The order of the low levels of BH₃⁶⁺ (regular tetrahedron, R = 1.25 bohr)

Two electrons move in the continuum around fixed nuclei: B, H(1), H(2) and H(3) form a regular tetrahedron of edge R, where R = 1.25. In atomic units Ĥ = h₁ + h₂ + 1/r₁₂, with h = −∇²/2 − 5/r_B − 1/r_H(1) − 1/r_H(2) − 1/r_H(3). Energies omit the nuclear repulsion, 3·1/1.25 + 3·5/1.25 = 14.4. The point group is C3v, with B at (0, 0, 0.38), H(1) at (0.72, 0, −0.64), H(2) at (−0.36, 0.63, −0.64) and H(3) at (−0.36, −0.63, −0.64). Levels are numbered 1¹A₁, 2¹A₁, … in each sector. How much of their order can be proved?

Bounds are rounded outwards (lower ones down, upper ones up). Gaps come from the printed numbers.

The states of h below −1.45 are counted by the eigenvalues above 1 of its Birman–Schwinger kernel. Expanding that in 2024 Sturmians, with a bound on the rest, shows that eigenvalue number 31 is at most 0.971, so there are only 30: 11×a₁ + 9×e + a₂. Gaussian orbitals |i⟩ approximate those, and 3×a₁ + 2×e more allow for correlation. Bounds on their residuals prove h ≥ Σ eᵢ|i⟩⟨i| − 1.45(1 − P), where P projects on all 37. These are the main ones used below, with their radius about the centre of charge, their mean inverse distance from each kind of centre (which shows where they sit) and their e:

orbital | √⟨r²⟩ | ⟨1/r_B⟩ | ⟨1/r_H(1)⟩ | e
1a₁ | 0.508 | 4.99 | 0.81 | −14.912
2a₁ | 0.913 | 1.25 | 1.21 | −6.489
1e | 1.02 | 1.26 | 0.88 | −5.504
3a₁ | 1.31 | 1.34 | 0.59 | −4.820
4a₁ | 1.5 | 0.93 | 0.87 | −3.665
2e | 1.4 | 0.87 | 0.90 | −3.640
3e | 1.6 | 0.71 | 0.67 | −3.130
5a₁ | 1.9 | 0.71 | 0.64 | −3.086
4e | 2.2 | 0.66 | 0.51 | −2.763
6a₁ | 2.5 | 0.66 | 0.39 | −2.475

Without repulsion a configuration has its bare energy, the sum of its e. A state with an electron outside P is only known to lie above −14.912 − 1.45 = −16.362, a ceiling on every bound from these orbitals. Bazley's projection restores part of the repulsion: by Cauchy–Schwarz, 1/r₁₂ is at least the operator that is (Q r₁₂ Q)⁻¹ on a set Q of configurations and 0 elsewhere, so that replacement lowers every level. Here Q holds all 1369 products, and the true Ĥ in the same space gives upper bounds (38 s). Each gap is relative to the level's distance below the one-electron ion at −14.909.

level | leading configuration (uncertified) | its bare energy | lower | upper | gap
1¹A₁ | (1a₁)² 98% | −14.912 − 14.912 = −29.824 | −27.142 | −26.841 | 2.5%
1³A₁ | 1a₁ 2a₁ 98% | −14.912 − 6.489 = −21.401 | −20.404 | −20.384 | 0.37%
2¹A₁ | 1a₁ 2a₁ 97% | −14.912 − 6.489 = −21.401 | −20.288 | −20.226 | 1.2%
1³E | 1a₁ 1e 97% | −14.912 − 5.504 = −20.416 | −19.354 | −19.326 | 0.63%
1¹E | 1a₁ 1e 95% | −14.912 − 5.504 = −20.416 | −19.275 | −19.218 | 1.3%
2³A₁ | 1a₁ 3a₁ 97% | −14.912 − 4.820 = −19.732 | −18.719 | −18.693 | 0.69%
3¹A₁ | 1a₁ 3a₁ 94% | −14.912 − 4.820 = −19.732 | −18.601 | −18.529 | 2.0%
3³A₁ | 1a₁ 4a₁ 95% | −14.912 − 3.665 = −18.577 | −17.824 | −17.789 | 1.2%
2³E | 1a₁ 2e 96% | −14.912 − 3.640 = −18.552 | −17.775 | −17.740 | 1.2%
4¹A₁ | 1a₁ 4a₁ 92% | −14.912 − 3.665 = −18.577 | −17.768 | −17.698 | 2.5%
2¹E | 1a₁ 2e 93% | −14.912 − 3.640 = −18.552 | −17.744 | −17.691 | 1.9%
3³E | 1a₁ 3e 97% | −14.912 − 3.130 = −18.042 | −17.402 | −17.358 | 1.8%
3¹E | 1a₁ 3e 97% | −14.912 − 3.130 = −18.042 | −17.401 | −17.353 | 2.0%
4³A₁ | 1a₁ 5a₁ 96% | −14.912 − 3.086 = −17.998 | −17.387 | −17.361 | 1.1%
5¹A₁ | 1a₁ 5a₁ 95% | −14.912 − 3.086 = −17.998 | −17.370 | −17.330 | 1.7%
4³E | 1a₁ 4e 94% | −14.912 − 2.763 = −17.675 | −17.099 | −17.075 | 1.1%
4¹E | 1a₁ 4e 91% | −14.912 − 2.763 = −17.675 | −17.079 | −17.041 | 1.8%
5³A₁ | 1a₁ 6a₁ 93% | −14.912 − 2.475 = −17.387 | −16.848 | −16.823 | 1.3%

The same calculation puts every other level at −16.813 or above, so exactly 5·1 + 4·2 + 5·3 + 4·6 = 52 states lie lower, counting each level's spin and spatial degeneracy. The proved order is 1¹A₁ < 1³A₁ < 2¹A₁ < 1³E < 1¹E < 2³A₁ < 3¹A₁ < 3³A₁ < {2³E, 4¹A₁, 2¹E} < {3³E, 3¹E, 4³A₁, 5¹A₁} < {4³E, 4¹E} < 5³A₁, with overlapping enclosures in braces.

Separate Temple–Lehmann bounds with correlated Gaussians narrow 1¹A₁ to [−26.8568955, −26.8568776], 1³A₁ to [−20.387507, −20.386836], 2¹A₁ to [−20.2364, −20.2342] and 1³E to [−19.33082, −19.32940].

Where one configuration makes up at least half of both a triplet and a singlet of the same symmetry, the best of these enclosures test Hund's rule. The means are those of the pure configuration in each spin:

configuration | levels | ⟨r₁₂⟩ | ⟨1/r₁₂⟩ | singlet − triplet | lower level
1a₁ 2a₁ | 1³A₁, 2¹A₁ | 1.11, 1.07 | 1.05, 1.25 | [0.150436, 0.153307] | triplet
1a₁ 1e | 1³E, 1¹E | 1.04, 0.991 | 1.14, 1.32 | [0.05440, 0.11282] | triplet
1a₁ 3a₁ | 2³A₁, 3¹A₁ | 1.10, 1.07 | 1.08, 1.30 | [0.092, 0.190] | triplet
1a₁ 4a₁ | 3³A₁, 4¹A₁ | 1.58, 1.56 | 0.815, 0.924 | [0.021, 0.126] | triplet
1a₁ 2e | 2³E, 2¹E | 1.47, 1.46 | 0.825, 0.883 | [−0.004, 0.084] | undecided
1a₁ 3e | 3³E, 3¹E | 1.63, 1.63 | 0.707, 0.715 | [−0.043, 0.049] | undecided
1a₁ 5a₁ | 4³A₁, 5¹A₁ | 1.85, 1.84 | 0.655, 0.692 | [−0.009, 0.057] | undecided
1a₁ 4e | 4³E, 4¹E | 2.01, 2.00 | 0.624, 0.668 | [−0.004, 0.058] | undecided